Critical couplings of the Pöschl–Teller well, from Birman–Schwinger traces

In the continuum in three dimensions, H = −∇² − g v(r) (ħ = 1, mass ½), with v(r) = sech²(r). Bound states with ℓ = 3 appear at couplings g₁ < g₂ < …. Bound the first two from the sums Tₙ = Σⱼ gⱼ⁻ⁿ, then repeat for ℓ = 4 and for ℓ = 5.

Bounds are rounded outwards (lower ones down, upper ones up). Percentages come from the printed numbers.

At zero energy the radial function is r³f, with f″ + 8f′/r = −g v f and f(0) = 1. It decays when the Jost function D(g) = f(∞) vanishes. Expanding f = Σ(−g)ⁿfₙ gives f₀ = 1 and fₙ₊₁(r) = ∫₀^r s v(s) [1 − (s/r)⁷] fₙ(s) ds/7, and these nested integrals were enclosed with piecewise Taylor polynomials in 0.4 s. With D = Σ(−g)ⁿdₙ:

d₁ = ∫ r v dr/7 ≈ 0.09902103
d₂ ≈ 0.004310429, d₃ ≈ 0.0001112696, d₄ ≈ 1.935807×10⁻⁶, d₅ ≈ 2.442537×10⁻⁸, d₆ ≈ 2.346247×10⁻¹⁰

Decimals are shown rounded, and later steps use unrounded values. D is the determinant Π(1 − g/gⱼ) of a positive kernel, so T₁ = d₁, T₂ = d₁T₁ − 2d₂, and so on by Newton's identities:

T₂ ≈ 0.009805164 − 0.008620859 ≈ 0.001184305
T₃ ≈ 0.00011727110 − 0.00042682313 + 0.00033380866 ≈ 0.00002425663
T₄ ≈ 2.401916255×10⁻⁶ − 5.104863027×10⁻⁶ + 0.000011018025236 − 7.743229822×10⁻⁶ ≈ 5.718486×10⁻⁷
T₅ ≈ 1.428684×10⁻⁸, T₆ ≈ 3.670992×10⁻¹⁰

Positivity means Tₙ^(−1/n) < g₁ < Tₙ₋₁/Tₙ. By Bonferroni's inequalities, the first zero of D cut off at order n is a lower bound for odd n and an upper one for even n. A validated node count gives 37.644 < g₁ < 37.645, and brackets give each printed bound's relative error, from the middle of that interval.

n | Tₙ^(−1/n) | Tₙ₋₁/Tₙ | zero at order n
1 | 10.0 (73%) | none | 10.0 (73%)
2 | 29.0 (23%) | 83.7 (122%) | none
3 | 34.5 (8.4%) | 48.9 (30%) | 17.3 (54%)
4 | 36.3 (3.6%) | 42.5 (13%) | none
5 | 37.06 (1.6%) | 40.1 (6.5%) | 24.8 (34%)
6 | 37.37 (0.73%) | 39.0 (3.6%) | none

Four traces also define a 2×2 Ritz problem, (T₁ − gT₂)(T₃ − gT₄) = (T₂ − gT₃)², or g² − 313.9551g + 11246.31 = 0. Its roots G₁ ≈ 41.238 and G₂ ≈ 272.72 give g₁ ≤ 41.3, 1.3 times closer than T₃/T₄, and g₂ ≤ 273. Taking G₂⁻⁴ ≈ 1.81×10⁻¹⁰ out of T₄ raises that trace's bound from 36.3646 to g₁ ≥ 36.3675, which removes 0.23% of its error. Taking G₁⁻³ ≈ 0.000014260 out of T₃ gives g₂ ≥ 46.4, which is 28% below the node count's g₂ ≈ 64.088.

For ℓ = 4, the kernel is [1 − (s/r)⁹]/9:
d₁ = ∫ r v dr/9 ≈ 0.07701635
d₂ ≈ 0.002684424, d₃ ≈ 0.00005684424, d₄ ≈ 8.278209×10⁻⁷
T₂ ≈ 0.0059315187 − 0.0053688474 ≈ 0.0005626713
T₃ ≈ 0.00004333489088 − 0.00020674452437 + 0.00017053271998 ≈ 7.123086×10⁻⁶
T₄ ≈ 5.485941×10⁻⁷ − 1.5104481×10⁻⁶ + 4.3779361×10⁻⁶ − 3.3112837×10⁻⁶ ≈ 1.047984×10⁻⁷
Then g² − 493.7888g + 28193.45 = 0, so 55.5 ≤ g₁ ≤ 65.9 and, from T₄, 66.3 ≤ g₂ ≤ 428.

For ℓ = 5, the kernel is [1 − (s/r)¹¹]/11:
d₁ = ∫ r v dr/11 ≈ 0.06301338
d₂ ≈ 0.001830462, d₃ ≈ 0.00003282670, d₄ ≈ 4.105619×10⁻⁷
T₂ ≈ 0.0039706861 − 0.0036609233 ≈ 0.0003097628
T₃ ≈ 0.000019519200 − 0.000115343575 + 0.000098480111 ≈ 2.655736×10⁻⁶
T₄ ≈ 1.673469×10⁻⁷ − 5.670089×10⁻⁷ + 2.068522×10⁻⁶ − 1.642248×10⁻⁶ ≈ 2.661200×10⁻⁸
Then g² − 717.5841g + 59971.12 = 0, so 78.2 ≤ g₁ ≤ 96.6 and, from T₄, 90 ≤ g₂ ≤ 622.

In these two cases node counts give g₁ ≈ 58.602 and 84.108, and g₂ ≈ 90.509 and 121.48, so g₂/g₁ goes from 1.70 to 1.54 and 1.44. Bargmann's 1/T₁ now falls short of g₁ by 78% and 81%, and T₂^(−1/2) by 28% and 32%. These intervals don't order the second ℓ = 3 level and the first ℓ = 5 level, which the node count puts at g ≈ 64.088 and 84.108.